Building a superpotential for a sum of two powers, one function at a time

In the continuum in three dimensions, H = −∇² + V(r) (ħ = 1, mass ½), with V(r) = r³ + 0.2√r. Bound the lowest level E with ℓ = 0 and with ℓ = 1 by factorizing H. Errors are relative to the kinetic energy.

Bounds are rounded outwards (lower ones down, upper ones up). Errors come from the printed numbers, unless stated otherwise.

For ℓ = 0 and any φ(r), let A = d/dr − 1/r + φ. On reduced radial functions H = A†A + L, where L = V + φ′ + 2φ/r − φ², so E ≥ inf L (Barta), as A†A ≥ 0. If the solution of Au = 0 has a finite norm and energy, it gives the upper bound ⟨L⟩. Maximizing inf L is a convex problem. Of 35 candidate terms, each step adds the one that does best and can be rounded and proved in interval arithmetic, with near ties going to the shorter formula. A few of the others, picked by rank, are compared with it, using unrounded and uncertified optima. The tables give each step's bounds, L at a few radii, and the time to round and prove the lower bound. Errors are measured from the middle of the node count's interval.

1. Alone, r leaves an error of 12%. Using r/√(4 + r²) instead would make it 2.1 times as large, and using r/(4 + r²) instead would make it 3.2 times as large. With φ = 1.3r, L = 3.9 + 0.2√r − 1.69r² + r³ ≥ 3.39, tightest at r ≈ 1.1. Here u = r exp(−0.65r²).
2. Adding r e^(−0.25r²) removes 92% of the error. That gain would be 97% as large with r/√(4 + r²), under 1% with r^(1/4) and under 1% with a constant. With φ = 1.74r − 0.532r e^(−0.25r²), L = 5.22 + 0.2√r − 3.0276r² + r³ − 1.596e^(−0.25r²) + 2.11736r²e^(−0.25r²) − 0.283024r²e^(−0.5r²) ≥ 3.622, tightest at r ≈ 0 and 1.3. Here u = r exp(−0.87r² − 1.064e^(−0.25r²)).
3. Adding 1/r removes 70% of the error. That gain would be about as large with r e^(−25r²), 99% with r^(1/4) and 89% with r^(3/2). With φ = 1.764r − 0.5685r e^(−0.25r²) + 0.00002/r, L = 0.0000199996/r² + 5.29192944 + 0.2√r − 3.111696r² + r³ − 1.70547726e^(−0.25r²) + 2.289918r²e^(−0.25r²) − 0.32319225r²e^(−0.5r²) ≥ 3.6366, tightest at r ≈ 0.79 and 1.6.

A validated node count gives 3.6427203 < E < 3.6427204, with a kinetic energy near 2.09.
step | lower | error | upper | error | L(0.2) | L(0.55) | L(0.94) | L(1.4) | L(2) | time
1 | 3.39 | 12% | 3.667 | 1.2% | 3.93 | 3.70 | 3.43 | 3.57 | 5.42 | 5 ms
2 | 3.622 | 0.99% | 3.64286 | 0.0067% | 3.689 | 3.659 | 3.629 | 3.623 | 3.768 | 20 ms
3 | 3.6366 | 0.29% | 3.642769 | 0.0023% | 3.6549 | 3.6424 | 3.6382 | 3.6407 | 3.6953 | 60 ms

Refitting without one term multiplies the final unrounded error by 150 (r), 41 (r e^(−0.25r²)) and 3.3 (1/r).

For ℓ = 1, L = V + φ′ + 4φ/r − φ².

1. Alone, r leaves an error of 8.1%. Using r/√(25 + r²) instead would make it 1.3 times as large, and using r/(25 + r²) instead would make it 1.6 times as large. With φ = 1.4r, L = 7 + 0.2√r − 1.96r² + r³ ≥ 6.11, tightest at r ≈ 1.3. Here u = r² exp(−0.7r²).
2. Adding r e^(−0.25r²) removes 93% of the error. That gain would be 97% as large with r/√(4 + r²). With φ = 1.77r − 0.492r e^(−0.25r²), L = 8.85 + 0.2√r − 3.1329r² + r³ − 2.46e^(−0.25r²) + 1.98768r²e^(−0.25r²) − 0.242064r²e^(−0.5r²) ≥ 6.39, tightest at r ≈ 0 and 1.5. Here u = r² exp(−0.885r² − 0.984e^(−0.25r²)).
3. Adding r e^(−0.04r²) removes 75% of the error. That gain would be 99.8% as large with r/√(25 + r²). With φ = 2.33r − 0.36r e^(−0.25r²) − 0.6886r e^(−0.04r²), L = 11.65 + 0.2√r − 5.4289r² + r³ − 3.443e^(−0.04r²) + 3.263964r²e^(−0.04r²) − 0.47416996r²e^(−0.08r²) − 1.8e^(−0.25r²) + 1.8576r²e^(−0.25r²) − 0.495792r²e^(−0.29r²) − 0.1296r²e^(−0.5r²) ≥ 6.4062, tightest at r ≈ 1.1 and 1.8.

A validated node count gives 6.4116927 < E < 6.4116928, with a kinetic energy near 3.74.
step | lower | error | upper | error | L(0.4) | L(0.83) | L(1.2) | L(1.6) | L(2) | time
1 | 6.11 | 8.1% | 6.448 | 0.97% | 6.88 | 6.40 | 6.12 | 6.33 | 7.44 | 4 ms
2 | 6.39 | 0.58% | 6.41210 | 0.011% | 6.445 | 6.409 | 6.397 | 6.392 | 6.490 | 20 ms
3 | 6.4062 | 0.15% | 6.411709 | 0.00043% | 6.4561 | 6.4119 | 6.4071 | 6.4085 | 6.4110 | 50 ms

These factorizations alone put the excitation energy between 2.763 and 2.776.